Order of two Bloch levels at Γ in a hexagonal lattice with space group P6₃mc

A particle in the infinite continuum has H = −∇² + V, with

V = 0.1 C₁ + 0.2 C₂ + 0.1 C₃
C₁ = cos x + cos y + cos(x − y)
C₂ = sin 2z
C₃ = [sin x − sin y − sin(x − y)] cos z

The coordinates are the phases bᵢ·r of the cell's reciprocal basis, so ∇² = ∂x² + ∂x∂y + ∂y² + 0.25∂z², with energies in units of ħ²b₁²/2m. Reciprocal vectors G = (h, j, l) have integer entries, and |G|² = h² + hj + j² + 0.25l².

At Bloch vector k = (0, 0, 0), sector A is even under (x, y, z) → (x − y, −y, z + π), and odd under (−x + y, y, z). Sector B is odd under (−y, −x, z) and (y, x, z + π). Bound their lowest levels, E_A and E_B, and Δ = E_B − E_A.

Bounds are rounded outwards (lower ones down, upper ones up), and each term in a sum's upper bound is rounded up. Percentages and bounds on Δ come from the printed numbers.

Term by term V ≥ −(0.1×3 + 0.2×1 + 0.1×3) = −0.8, and subdividing the cell proves V ≥ v = −0.551.

Sector A has symmetrized waves of kinetic energy 1, 1.25, 1.25, …, of which eight are needed.

function | kinetic energy t | mean square
f₁ = sin x + sin(x − y) | 1 | 1
f₂ = cos x cos z − cos(x − y) cos z | 1.25 | 1/2
f₃ = sin x sin 2z + sin(x − y) sin 2z | 2 | 1/2
f₄ = sin(2x − y) | 3 | 1/2
f₅ = sin(x − 2y) + sin(x + y) | 3 | 1
f₆ = cos(x − 2y) cos z − cos(x + y) cos z | 3.25 | 1/2
f₇ = sin 2x + sin(2x − 2y) | 4 | 1
f₈ = cos 2x cos z − cos(2x − 2y) cos z | 4.25 | 1/2

C₁f₁ = (1/2) f₁ + f₄ + (1/2) f₅ + (1/2) f₇
C₂f₁ = f₃
C₃f₁ = (1/2) f₂ − (1/2) f₆ − (1/2) f₈
Vf₁ = 0.05 f₁ + 0.05 f₂ + 0.2 f₃ + 0.1 f₄ + 0.05 f₅ − 0.05 f₆ + 0.05 f₇ − 0.05 f₈

So f₁ has energy θ = 1 + 0.05 = 1.05, and squared couplings (after normalization) w₂ = 0.05²/2 = 0.00125, w₃ = 0.2²/2 = 0.02, w₄ = 0.1²/2 = 0.005, w₅ = 0.05² = 0.0025, w₆ = 0.05²/2 = 0.00125, w₇ = 0.05² = 0.0025 and w₈ = 0.05²/2 = 0.00125. W = V − v is nonnegative with mean 0.601 in f₁, so Cauchy–Schwarz gives W ≥ |Wf₁⟩⟨Wf₁|/⟨f₁, Wf₁⟩ (Aronszajn). This rank-one term lifts the lowest level of −∇² + v from 0.449 to at least E, for any E between that and the next level, 0.699, at which Σ w/(t + v − E) ≤ 0.601²/(E − 0.449) − 0.601. At E = 0.69 the left side is 0.00125/0.009 + 0.02/0.759 + 0.0075/1.759 + 0.00125/2.009 + 0.0025/2.759 + 0.00125/3.009 ≤ 0.139 + 0.027 + 0.005 + 0.001 + 0.001 + 0.001 = 0.174 and the right is at least 0.897, so E_A ≥ 0.69. V averages 0.05 in f₃, so f₁ + u f₃ has energy (1.05 + 0.2 u + 1.025 u²)/(1 + 0.5 u²), and u = −0.2 gives E_A ≤ 1.04.

Sector B starts at t = 1, 1.25, 1.25, …, of which eight are needed.

function | t | mean square
g₁ = cos x − cos y | 1 | 1
g₂ = sin x cos z + sin y cos z | 1.25 | 1/2
g₃ = cos x sin 2z − cos y sin 2z | 2 | 1/2
g₄ = cos(2x − y) − cos(x − 2y) | 3 | 1
g₅ = sin(2x − y) cos z − sin(x − 2y) cos z | 3.25 | 1/2
g₆ = sin(x + y) cos z | 3.25 | 1/4
g₇ = cos 2x − cos 2y | 4 | 1
g₈ = sin 2x cos z + sin 2y cos z | 4.25 | 1/2

C₁g₁ = −(1/2) g₁ + (1/2) g₄ + (1/2) g₇
C₂g₁ = g₃
C₃g₁ = (1/2) g₂ − (1/2) g₅ − g₆ + (1/2) g₈
Vg₁ = −0.05 g₁ + 0.05 g₂ + 0.2 g₃ + 0.05 g₄ − 0.05 g₅ − 0.1 g₆ + 0.05 g₇ + 0.05 g₈

Here θ = 1 − 0.05 = 0.95, and w₂ = 0.05²/2 = 0.00125, w₃ = 0.2²/2 = 0.02, w₄ = 0.05² = 0.0025, w₅ = 0.05²/2 = 0.00125, w₆ = 0.1²/4 = 0.0025, w₇ = 0.05² = 0.0025 and w₈ = 0.05²/2 = 0.00125. Now W has mean 0.501, and E = 0.69 lies between 0.449 and 0.699. The sum is 0.00125/0.009 + 0.02/0.759 + 0.0025/1.759 + 0.00375/2.009 + 0.0025/2.759 + 0.00125/3.009 ≤ 0.139 + 0.027 + 0.002 + 0.002 + 0.001 + 0.001 = 0.172, against 0.501²/0.241 − 0.501 ≥ 0.54, so E_B ≥ 0.69. V averages −0.05 in g₃, so g₁ + u g₃ has energy (0.95 + 0.2 u + 0.975 u²)/(1 + 0.5 u²), and u = −0.2 gives E_B ≤ 0.94.

So far −0.35 ≤ Δ ≤ 0.25, which leaves the order open. Now let P project on a sector's n functions of least kinetic energy, listed above or not. Ritz's upper bound ignores the rest. Schur's lower bound keeps the couplings to them, but lowers V to −0.551 among them. Aronszajn's lowers W = V + 0.551 ≥ 0 to WP(PWP)⁻¹PW, and also bounds the second level, which Temple's inequality needs.

sector | n | Ritz (upper) | Schur | Aronszajn | Temple | (upper − best lower)/splitting | time
A | 1 | 1.05 | 0.69 | 0.69 | no bound | 399% | 4 ms
A | 3 | 1.038 | 0.987 | 0.991 | 0.463 | 52% | 4 ms
A | 7 | 1.0146 | 1.0116 | 1.0116 | 0.9374 | 3.3% | 4 ms
A | 16 | 1.0131 | 1.0119 | 1.0119 | 0.9778 | 1.3% | 5 ms
A | 41 | 1.01212665 | 1.01212605 | 1.01212606 | 1.01207978 | 0.00065% | 7 ms
B | 1 | 0.95 | 0.69 | 0.69 | no bound | 288% | 4 ms
B | 3 | 0.947 | 0.903 | 0.907 | 0.818 | 44% | 4 ms
B | 12 | 0.9234 | 0.9217 | 0.9217 | 0.9068 | 1.9% | 5 ms
B | 27 | 0.9219906 | 0.9219857 | 0.9219858 | 0.9218882 | 0.0053% | 6 ms
B | 61 | 0.92198618 | 0.92198614 | 0.92198614 | 0.92198528 | 4.4×10⁻⁵% | 11 ms

Hence −0.09014051 ≤ Δ ≤ −0.09013988, and B is lower. Among all the levels at this k (uncertified), E_A is shared by bands 9 and 10 and E_B is shared by bands 5 and 6.

First-order perturbation theory gives Δ = −0.1. Second order gives 1.05 − 0.00125/0.25 − 0.02/1 − 0.0075/2 − 0.00125/2.25 − 0.0025/3 − 0.00125/3.25 ≈ 1.0195 for A, which is provably too high, by about 8.2% of |Δ|. For B it gives 0.95 − 0.00125/0.25 − 0.02/1 − 0.0025/2 − 0.00375/2.25 − 0.0025/3 − 0.00125/3.25 ≈ 0.9209, which is provably too low, by about 1.2% of |Δ|.

Against E_A ≈ 1.012126, at n = 7 the Ritz value, 1.014512, is 0.002386 too high and the Schur bound, 1.011606, is 0.000520 too low. The omitted part of the state has mean kinetic energy 3.8 and mean potential −0.09 (uncertified), where the bound assumes −0.551. Giving every omitted function the least of their kinetic energies, 3.25, makes the Schur bound 1.010569, which multiplies its error by 3.0. Using the floor −0.8 instead makes the Schur bound 1.011220, which multiplies its error by 1.7.